Magnetization steps of spins 1/2 on a closed ladder of 8 rungs with crossed diagonals

All 16 sites have spin s = 1/2. H = Σ J Sᵢ·Sⱼ over 40 bonds:
J = 3 on 1–9, 2–10, 3–11, 4–12, 5–13, 6–14, 7–15, 8–16
J = 1 on the path 1–2–…–16, 1–8, 1–10, 1–16, 2–9, 2–11, 3–10, 3–12, 4–11, 4–13, 5–12, 5–14, 6–13, 6–15, 7–14, 7–16, 8–15, 9–16
Bound the lowest energy E(S) of each total spin. With M the total Sᶻ, which M are provably the ground state's in H − hM?

Bounds on E(S) are rounded outwards (lower ones down, upper ones up). Gaps, steps and percentages come from the printed numbers.

The polarized state has E(8) = 32×0.25 + 8×0.75 = 14. A magnon Σ uᵢS⁻ᵢ lowers this by ε if εuᵢ = Σⱼ J sⱼ(uᵢ − uⱼ). Here Σⱼ J sⱼ is 3.5 on every site, which leads to ε(ε − 2)²(ε − 4)(ε − 5)⁸(ε² − 4ε + 2)² = 0. The largest ε is 5 (8-fold). Magnons are bosons whose hard cores and SᶻSᶻ repulsion (J > 0) only raise the energy, so E(8 − k) ≥ 14 − 5k, and ε is the saturation field. A mode with this ε has u = 1 on {1} and −1 on {9}, and 0 elsewhere. Others live on {3,11}, {5,13} and {7,15}. No bond joins these sets, so the bound is attained for k ≤ 4, and M jumps by at least 4 at h = 5.

For S = 4, split H − 3M into solvable pieces and their symmetry images, whose minima add up to a lower bound. S(A) sums the spins on the sites A, and a ⊗ b → c gives the sizes of two spins and of their sum. M′ is a piece's own M:
  S₁·S₉ − M′ is least at 1/2 ⊗ 1/2 → 0: −0.75 − 1×0 = −0.75; likewise S₂·S₁₀, S₃·S₁₁, S₄·S₁₂, S₅·S₁₃, S₆·S₁₄, S₇·S₁₅ and S₈·S₁₆
  0.5 S(1,2,9,10)² − M′ is least at spin 0: 0.5×0 − 1×0 = 0 [8 images]
Bonds in several pieces get their full J: 3×1 = 3 on 1–9 (and bonds equivalent by symmetry). The pieces' fields total 3×1 = 3 on every site. Subtract the squares' s(s+1) terms, 12. The sum is −8×0.75 − 12 = −18, so at M = S, E(S) ≥ −18 + 3S.

A moment bound minimizes ⟨H⟩ requiring only ⟨O†O⟩ ≥ 0 for spin polynomials O of a given degree (at degree 3, scalars and vectors on connected sites), and that S² acts as S(S+1) in the moments used. From degree 2 it also uses two facts about a sector's lowest state: ⟨[H, Sᵢ·Sⱼ×Sₖ]⟩ = 0, and ⟨[O, [H, O]]⟩ ≥ 0 for O = Σ c Sᵢ·Sⱼ. At S = 4 the sizes are 5 (<0.1 s), 59 (<0.1 s) and 146 (0.2 s) moments. Certified bounds on E(S), with the pieces retuned for each S:
S | multiplets | magnons ≥ | pieces ≥ | degree 1 ≥ | degree 2 ≥ | degree 3 ≥ | trial ≤
7 | 15 | 9.000 | 9.000 | −0.501 | 8.593 | 8.986 | 9.000
6 | 104 | 4.000 | 4.000 | −4.876 | 3.402 | 3.933 | 4.000
5 | 440 | −1.000 | −1.000 | −8.626 | −1.434 | −1.048 | −1.000
4 | 1260 | −6.000 | −6.000 | −11.751 | −6.001 | −6.001 | −6.000
3 | 2548 | −11.000 | −9.000 | −14.251 | −9.341 | −9.301 | −8.999
2 | 3640 | −16.000 | −12.000 | −16.126 | −12.326 | −12.254 | −11.999
1 | 3432 | −21.000 | −15.000 | −17.376 | −15.061 | −15.001 | −14.999
0 | 1430 | −26.000 | −18.000 | −18.001 | −18.001 | −18.001 | −17.999

Relative to the spectrum's width, about 14 + 17.999 = 31.999, the worst gaps to the trial energies are 25% for magnons (at S = 0), mere rounding for pieces, 30% for degree 1 (at S = 7), 1.9% for degree 2 (at S = 6) and 0.94% for degree 3 (at S = 3).

M = S is lowest wherever its trial energy − hS is below the lower bound − hS′ of every other spin S′. That proves these steps below saturation:
  M = 0 between h = 0 and −15 + 17.999 = 2.999
  M = 4 between h = −6 + 9 = 3 and −1 + 6 = 5
The widest of these, at M = 0, spans 60% of the saturation field. The table leaves M = 1, 2 and 3 undecided.